A particle in a polyiamond of 43 triangles

·· ·· ·· ▲A ·· ·· ·· ·· ·· ··
·· ·· ▲B ▼C ▲D ▼E ▲F ▼G ▲H ··
▼I ▲J ▼K ▲L ▼M ▲N ▼O ▲P ▼Q ▲R
▲S ▼T ▲U ▼V ▲W ▼X ▲Y ▼Z ▲a ▼b
▼c ▲d ▼e ▲f ▼g ▲h ▼i ▲j ▼k ··
·· ▼l ·· ▼m ▲n ▼o ▲p ▼q ·· ··

These equilateral triangles of side 1 are joined along their common edges. Bound the lowest eigenvalue λ₁ of the continuum −∇² with hard walls. How fast do the bounds converge?

Bounds are rounded outwards (lower ones down, upper ones up), and the tabulated levels μ are rounded down. Gaps and errors come from the printed numbers.

The area is 43√3/4, so Faber–Krahn gives λ₁ ≥ 0.9757. Along the three lattice directions, chord lengths ℓ are at most (5, 5, 5) in L, M, N, V, W, X, Y, g, h and i; (5, 5, 4) in D, K, O, P, U, Z, e, f and j; (5, 4, 4) in B, C, E, F, J, T, a and k. Each chord costs at least π²/ℓ², |∇ψ|² is 2/3 of the three squared derivatives' sum, and no triangle, listed or not, has a smaller Σ1/ℓ² than the first, so λ₁ ≥ (2π²/3)(1/25 + 1/25 + 1/25) ≥ 0.7895.

Crouzeix–Raviart functions are linear on each triangle and match only at edge midpoints. Their lowest level μ obeys μu = 16u − 4s, where s sums u over the other edges of an edge's two triangles. By Collatz–Wielandt, the largest s/u for any positive u on the 55 inner edges bounds μ from below:

edge | u | s | s/u ≤
AC | 17 | 24 + 37 = 61 | 3.589
BC | 24 | 17 + 36 + 37 = 90 | 3.750
BK | 36 | 24 + 44 + 65 = 133 | 3.695
CD | 37 | 17 + 24 + 35 + 63 = 139 | 3.757
DE | 35 | 37 + 63 + 31 = 131 | 3.743
DM | 63 | 37 + 35 + 79 + 84 = 235 | 3.731
EF | 31 | 35 + 27 + 54 = 116 | 3.742
FG | 27 | 31 + 54 + 14 = 99 | 3.667
FO | 54 | 31 + 27 + 79 + 65 = 202 | 3.741
GH | 14 | 27 + 22 = 49 | 3.500
HQ | 22 | 14 + 46 + 22 = 82 | 3.728
IJ | 23 | 44 + 41 = 85 | 3.696
JK | 44 | 36 + 23 + 41 + 65 = 165 | 3.750
JT | 41 | 23 + 44 + 30 + 57 = 154 | 3.757
KL | 65 | 36 + 44 + 79 + 84 = 243 | 3.739
LM | 79 | 63 + 65 + 84 + 84 = 296 | 3.747
LV | 84 | 65 + 79 + 79 + 93 = 316 | 3.762
MN | 84 | 63 + 79 + 79 + 94 = 315 | 3.750
NO | 79 | 54 + 84 + 94 + 65 = 297 | 3.760
NX | 94 | 84 + 79 + 98 + 92 = 353 | 3.756
OP | 65 | 54 + 79 + 46 + 64 = 243 | 3.739
PQ | 46 | 22 + 65 + 64 + 22 = 173 | 3.761
PZ | 64 | 65 + 46 + 76 + 52 = 239 | 3.735
QR | 22 | 22 + 46 + 13 = 81 | 3.682
Rb | 13 | 22 + 25 = 47 | 3.616
ST | 30 | 41 + 14 + 57 = 112 | 3.734
Sc | 14 | 30 + 19 = 49 | 3.500
TU | 57 | 41 + 30 + 79 + 62 = 212 | 3.720
UV | 79 | 84 + 57 + 62 + 93 = 296 | 3.747
Ue | 62 | 57 + 79 + 41 + 56 = 233 | 3.759
VW | 93 | 84 + 79 + 98 + 89 = 350 | 3.764
WX | 98 | 94 + 93 + 89 + 92 = 368 | 3.756
Wg | 89 | 93 + 98 + 69 + 75 = 335 | 3.765
XY | 92 | 94 + 98 + 76 + 78 = 346 | 3.761
YZ | 76 | 64 + 92 + 78 + 52 = 286 | 3.764
Yi | 78 | 92 + 76 + 69 + 54 = 291 | 3.731
Za | 52 | 64 + 76 + 25 + 29 = 194 | 3.731
ab | 25 | 13 + 52 + 29 = 94 | 3.760
ak | 29 | 52 + 25 + 29 = 106 | 3.656
cd | 19 | 14 + 41 + 16 = 71 | 3.737
de | 41 | 62 + 19 + 16 + 56 = 153 | 3.732
dl | 16 | 19 + 41 = 60 | 3.750
ef | 56 | 62 + 41 + 69 + 38 = 210 | 3.750
fg | 69 | 89 + 56 + 38 + 75 = 258 | 3.740
fm | 38 | 56 + 69 + 17 = 142 | 3.737
gh | 75 | 89 + 69 + 69 + 52 = 279 | 3.720
hi | 69 | 78 + 75 + 52 + 54 = 259 | 3.754
ho | 52 | 75 + 69 + 25 + 25 = 194 | 3.731
ij | 54 | 78 + 69 + 29 + 26 = 202 | 3.741
jk | 29 | 29 + 54 + 26 = 109 | 3.759
jq | 26 | 54 + 29 + 14 = 97 | 3.731
mn | 17 | 38 + 25 = 63 | 3.706
no | 25 | 52 + 17 + 25 = 94 | 3.760
op | 25 | 52 + 25 + 14 = 91 | 3.640
pq | 14 | 26 + 25 = 51 | 3.643

So μ ≥ 16 − 4×335/89 = 84/89, from Wg. Liu's bound 1/λ₁ ≤ 1/μ + (0.1893h)² allows for what such functions miss on triangles of side h. With h = 1 it gives λ₁ ≥ 0.9129. From above, take a continuous piecewise linear ψ with these values on the lattice with h = 1/2, where dots lie on the wall:

                 ·
               ·   ·
             ·   2   ·   ·   ·   ·   ·
           ·   4   6   7   6   5   3   ·
 ·   ·   ·   6  10  12  12  11   9   5   ·
   ·   2   7  12  15  17  16  14  10   5   ·
     ·   6  12  16  19  19  18  14   8   3   ·
   ·   4  10  14  18  20  19  16  11   5   ·
 ·   2   6  11  15  18  18  16  12   6   ·
   ·   3   5   9  13  15  14  11   6   ·
     ·   1   ·   6   9  10   9   5   ·
       ·   ·   ·   4   5   5   3   ·
         ·       ·   ·   ·   ·   ·

With Σψ² = 8395 and Σψψ′ = 23465 over neighbouring pairs, λ₁ ≤ 32(25185 − 23465)/(25185 + 23465) ≤ 1.132. On finer meshes, the same two methods give:

h | edges | μ | lower | upper | gap/upper | time
1/2 | 239 | 1.059539 | 1.04957 | 1.12092 | 6.4% | 10 ms
1/4 | 994 | 1.074869 | 1.07228 | 1.09619 | 2.2% | 20 ms
1/8 | 4052 | 1.0805146 | 1.079861 | 1.088244 | 0.77% | 70 ms
1/16 | 16360 | 1.0826353 | 1.082471 | 1.085552 | 0.28% | 0.9 s (also bounding λ₂ to λ₅)

Given λ₂ ≥ 2.55 from the last mesh, Lehmann–Goerisch with 2605 quartic functions narrows this to 1.083993 ≤ λ₁ ≤ 1.084004.

Against λ₁ ≈ 1.083999, halving h divides the lower bound's error by 2.94, 2.83 and 2.71 in turn, and the upper bound's by 3.03, 2.87 and 2.73. The widest corner is 300°, where ψ grows as r^(3/5), so the factor should tend to 2^(6/5) = 2.30 rather than 4.